Moment hierarchy for the transverse-field Ising antiferromagnet on the triangular lattice with third-neighbour bonds, J = (1, 0.3), h = 3

Spins 1/2 with Pauli matrices X, Y, Z sit on the infinite triangular lattice with third-neighbour bonds. Its 2D cell has one site (A), and A(1,0) is A shifted by (1,0) cells. Each cell's six bonds form two symmetry classes:
class 1, J₁ = 1: A–A(1,0), A–A(0,1), A–A(1,−1) (first neighbours, making a connected net)
class 2, J₂ = 0.3: A–A(2,0), A–A(0,2), A–A(2,−2) (third neighbours, making separate nets)
H = Σ J ZᵢZⱼ − h Σ Xᵢ counts each bond once, with h = 3. Bound the ground-state energy per site, e.

Bounds and proved ranges are rounded outwards (lower ends down, upper ends up), and a tiny safety margin can shift even round values. Gaps and percentages come from the printed numbers.

Let z₁, z₂ be the means of ⟨ZZ⟩ over each class and x that of ⟨X⟩ over the sites. Then e = 3z₁ + 0.9 z₂ − 3x. A site's X term anticommutes with its half of its bonds, of norm 3.9. Their squares add, so e ≥ −√(3² + 3.9²) ≥ −4.9204.

Any state bounds e from above. These repeat a unit along the given cell vectors, perhaps with commuting or disjoint gates on top, so that interval arithmetic can evaluate them on the infinite lattice.
optimized unit | repeated by | e ≤
three unentangled spins | (1,1) (1,−2) | −3.0692
three spins with 18 commuting gates exp(−iθSᶻSᶻ), one a bond, in local axes | (1,1) (1,−2) | −3.1869
one 15-site cluster | (3,−3) (1,4) | −3.1530
one 16-site cluster joined by three 4-site gates | (3,2) (2,−4) | −3.1904

The matrix ⟨P†Q⟩ over any list of operators is positive semidefinite in every state. A ground state averaged over symmetries keeps its energy, so entries can be equated under translations and 12 point operations, and many vanish or coincide by spin symmetries and time reversal. Optimizing over the remaining entries, or moments, is a semidefinite program, whose dual certificate is verified in interval arithmetic. The list is centred on A, with 1 included, and reach is the sum of an operator's sites' distances from the centre, in bonds. For example, with A, A(1,0), A(2,0), A(−1,0) as sites 0 to 3, the matrix's real part includes
P \ Q | Z₀ | Z₁ | Z₂ | Z₃ | iY₀
Z₀ | 1 | z₁ | z₂ | z₁ | x
Z₁ | z₁ | 1 | z₁ | z₂ | 0
Z₂ | z₂ | z₁ | 1 | ⟨Z₂Z₃⟩ | 0
Z₃ | z₁ | z₂ | ⟨Z₂Z₃⟩ | 1 | 0
iY₀ | x | 0 | 0 | 0 | 1

rung | operators added (how many) | moments | e ≥ | relative gap to −3.1904 | uncertified z₁, z₂, x | seconds
1 | X, Y, Z to reach 1 (39); H's own bond strings to reach 1 (12) | 35 | −3.3043 | 3.6% | −0.20, −0.18, 0.85 | <0.1
2 | X, Y, Z to reach 2 (147); H's own bond strings to reach 2 (33) | 146 | −3.2543 | 2.0% | −0.19, −0.13, 0.86 | 0.2
3 | other Pauli strings on bonds to reach 2 (264) | 881 | −3.2348 | 1.4% | −0.15, −0.10, 0.90 | 2
4 | X, Y, Z to reach 4 (579); H's own bond strings to reach 3 (123) | 2008 | −3.2289 | 1.2% | −0.15, −0.08, 0.91 | 24

Starting from rung 3's −3.2348, each group of operators is either dropped or extended by one shell, and the extensions' gains were used to choose rung 4:
operators | e ≥ if dropped | next reach (how many) | moments | e ≥ if extended
X, Y, Z | −3.2888 | 3 (327) | 1230 | −3.2301
H's own bond strings | −3.2366 | 3 (123) | 1181 | −3.2346
other Pauli strings on bonds | −3.2543 | not run | – | –
Dropping X, Y, Z costs most, 0.054 or 122% of that rung's gap. Of the extensions that were run, that of X, Y, Z gains most, 0.0047 or 11% of that rung's gap.

Rung 4 raises the −4.9204 found by hand to −3.2289, with a separate certificate that isn't printed. So −3.2289 ≤ e ≤ −3.1904, which is 0.1212 to 0.1597 below the unentangled state's −3.0692. Diagonalizing 15 sites with periods (4,−3) (1,3) gives an uncertified −3.1864, which the upper bound rules out for the infinite lattice. Minimizing and maximizing a mean under rung 3 and e ≤ −3.1904 bounds it too.
symmetry-averaged mean | rung 4, uncertified | best trial state | proved range
z₁ | −0.146 | −0.111 | −0.233 to −0.077
z₂ | −0.083 | −0.019 | −0.207 to 0.009
x | 0.905 | 0.946 | 0.773 to 0.975
ZZ on A–A(1,1) (2 steps) | 0.152 | not run | 0.014 to 0.384
ZZ on A–A(2,1) (2 steps) | −0.044 | not run | −0.183 to 0.044
ZZ on A–A(3,1) (3 steps) | −0.041 | not run | −0.199 to 0.069
ZZ on A–A(3,2) (3 steps) | −0.030 | not run | not run
ZZ on A–A(3,3) (4 steps) | 0.055 | not run | not run

At other values of h, rung 3 and a state with commuting gates, its repeating unit and angles chosen afresh for each row, give these bounds, beside the rung's uncertified means:
h | e ≥ | e ≤ | relative gap | z₁ | z₂ | x | ZZ on A–A(1,1)
0 | −1.3001 | −1.2999 | 0.015% | −0.33 | −0.33 | 0.00 | 0.51
1 | −1.7826 | −1.7363 | 2.7% | −0.32 | −0.30 | 0.56 | 0.59
2 | −2.4247 | −2.3655 | 2.5% | −0.26 | −0.23 | 0.72 | 0.44
4 | −4.1708 | −4.1504 | 0.49% | −0.10 | −0.04 | 0.96 | 0.06
5 | −5.1384 | −5.1272 | 0.22% | −0.08 | −0.03 | 0.97 | 0.04
7 | −7.1019 | −7.0971 | 0.068% | −0.06 | −0.02 | 0.99 | 0.02